A moment bootstrap for the Kondo–Heisenberg model on the honeycomb lattice at n = 1

Spin-½ electrons move on an infinite two-dimensional lattice with sites A and B in each cell. Each site i also has a localized spin ½, labelled i′. Each cell's bonds, with the far end's cell offset in brackets, are A–B, B–A(1,0), B–A(0,1). Each site has three bonds.

  H = Σ_bonds [−t T_ij + J′ S_i′·S_j′] + Σ_sites J_K S_i·S_i′,

with T_ij = Σ_σ (c†_iσ c_jσ + h.c.), q_i = n_i − 1 and S_i the spin at i. Here t = 1, J′ = 0.2 and J_K = −2. There is n = 1 electron per site, and e is the ground-state energy per site. Which families of operators raise the lower bound on e most?

Bounds on e are rounded outwards (lower ones down, upper ones up). Gaps and percentages come from the rounded bounds.

For any operators O_a, the matrix ⟨O_a† O_b⟩ is positive semidefinite. The expectation values (moments) of a ground state averaged over the symmetries of H, particle–hole included, obey this. So the least energy of all symmetric moments that do, and that have the given density, is a lower bound, which a sum of squares certifies. Sites are named by position, so B10 is site B of cell (1,0). The equation of motion
  [c↑(A11), H] = −[c↑(B01) + c↑(B10) + c↑(B11)] − (S(A11′)·σ c(A11))↑
suggests which O to try, with σ the Pauli matrices.

Positive density matrices on single bonds, kept throughout, give e ≥ −3.3118. At that optimum the amplitudes g = ⟨c†_i↑ c_j↑⟩ around the unprimed orbital of a site have Σg² = 3 × 0.490² ≈ 0.720, above Pauli's limit ⟨n↑⟩(1 − ⟨n↑⟩) = 0.500 × 0.500 ≈ 0.250. Operators are taken from windows: those of radius 0 to 2, counted in bonds, around the sites B00 A01 B01 A10 B10 A11 hold 6, 12 and 24 sites. Taking as O every c_i and c†_i in the largest window gives −2.2177. That optimum has Σg² = 3 × 0.267² ≈ 0.214. The orbital is empty, spin up, spin down or doubly occupied with probabilities 0.049, 0.451, 0.451 and 0.049, for which Cauchy–Schwarz allows 0.451(√0.049 + √0.049)² ≈ 0.088, so no state has these moments. Adding b_iσ = (2n_i,−σ − 1)c_iσ and S_i′ c_i gives −1.9676. With windows of radius 0, 1 and 2 this bound is −2.3466, −1.9995 and −1.9676.

Upper bounds come from trial states. Uncorrelated sites, filled at random so as to minimize just the on-site terms, have energy −0.5. A Fermi sea among frozen local spins (hardly any net spin) gives e ≤ −1.7465. Separate strips holding 13/15 of the bonds, in matrix-product states of bond dimension 50, give e ≤ −1.5954. A gap is the distance from a lower bound to −1.7465, relative to the energy −0.5 + 1.7465 = 1.2465 gained over the uncorrelated sites.

Each round now tries every remaining family and keeps the best. One-site operators fill the window of radius 2, and the others that of radius 1, which has 12 bonds. Here a pair i, j is a bond; a triple i, j, k is any three connected sites; l is two bonds from i. Adjoints and all spin components are included, and an index may be primed. The 3-site ρ is the density matrix of the sites A00 B00 A01. A ground state also has ⟨[H, O]⟩ = 0, which is tried for number-conserving O of low degree whose equation needs no new moments. Trials above a size limit were skipped. Each entry is the rise of the rounded lower bound, in percent of the distance 0.2211 from −1.9676 to the upper bound, and 0 stands for anything under 0.05.
family | new moments at first | round 1 | round 2 | round 3 | round 4 | round 5
{n_i, n_i², S_i S_i′, S_i, c†_i c_j} | 172 | 3.8 | 0.2 | 0.1 | 0.1 | not tried
{c_i c_i, c_i c_j} | 26 | 0 | 0 | 0.1 | 0.1 | 0
q_i c_j | 45 | 0.6 | 0.1 | 0.4 | 0.5 | 0.3
S_i c_j | 163 | 12.0 | 5.5 | kept | kept | kept
c†_i c_j c_j | 45 | 0.2 | 0.1 | 0.5 | 0.5 | 0.3
q_i q_j | 8 | 0 | 0 | 0 | 0 | 0
S_i b_j | 163 | 2.9 | 1.0 | 0.8 | 0.6 | kept
q_i q_j c_k | 175 | 0 | 0.1 | 0 | 0 | not tried
q_i c_l | 80 | 0 | 0 | 0 | 0 | not tried
S_i c_l | 322 | 0.5 | 3.8 | 3.3 | kept | kept
S_i S_l | 425 | 0 | 0 | 0 | 0 | not tried
3-site ρ | 387 | 31.4 | kept | kept | kept | kept
⟨[H, O]⟩ = 0 | 0 | 0 | 0 | 0.2 | 0.5 | 0.4
Once 3-site ρ is in, the gain from S_i c_l grows from 0.5% to 3.8%. Most of what {n_i, n_i², S_i S_i′, S_i, c†_i c_j} offered in round 1 is also supplied by 3-site ρ.

In the ladder each row adds to those above it. The last columns are some uncertified means at one optimum. Sums and limits use their unrounded values.
added | moments | largest matrix | seconds for this solve alone | lower bound | gap | S_i·S_i′ | T_ij | S_i′·S_j′ | Σg² | its Cauchy–Schwarz limit
bonds only | 25 | 10 | <0.1 | −3.3118 | 126% | 0.076 | 1.960 | −0.730 | 0.720 | 0.249
c_i | 32 | 24 | <0.1 | −2.2177 | 38% | 0.221 | 1.068 | −0.578 | 0.214 | 0.088
{b_i, S_i′ c_i} | 74 | 72 | <0.1 | −1.9676 | 18% | 0.115 | 1.019 | −0.697 | 0.195 | 0.246
3-site ρ | 461 | 72 | 2 | −1.8982 | 12% | 0.119 | 1.013 | −0.470 | 0.192 | 0.246
S_i c_j | 607 | 120 | 2 | −1.8861 | 11% | 0.109 | 1.020 | −0.464 | 0.195 | 0.247
S_i c_l | 1050 | 192 | 5 | −1.8789 | 11% | 0.106 | 1.019 | −0.460 | 0.195 | 0.247
S_i b_j | 1456 | 240 | 9 | −1.8775 | 11% | 0.104 | 1.021 | −0.461 | 0.195 | 0.247
⟨[H, O]⟩ = 0 | 1456 | 240 | 10 | −1.8766 | 10% | 0.105 | 1.019 | −0.460 | 0.195 | 0.247
A spin with three neighbours has Σ_j S_i·S_j ≥ −1.25. In the row '{b_i, S_i′ c_i}', the unprimed orbital of a site holds a spin with probability 0.562, which allows −0.703, yet the sum is −1.104. The later rows respect this to 0.01 on that orbital.

From the bound −1.8766 after round 5, leaving out c_i costs 0.0562; {b_i, S_i′ c_i} costs 0.0534; 3-site ρ costs 0.0231; S_i c_j costs 0.0103; S_i c_l costs 0.0076; S_i b_j costs 0.0013; ⟨[H, O]⟩ = 0 costs 0.0009.

The gap 0.1301 of the best bound splits among the terms of H by the difference of their uncertified means:
term | coefficient per site | mean in the bound | in the best trial state | part of the gap
S_i·S_i′ | −2 | 0.1049 | 0.0899 | 0.030
T_ij | −1.5 | 1.0191 | 0.9945 | 0.037
S_i′·S_j′ | 0.3 | −0.4603 | −0.2500 | 0.063

Result: −1.8766 ≤ e ≤ −1.7465, a gap of 10%.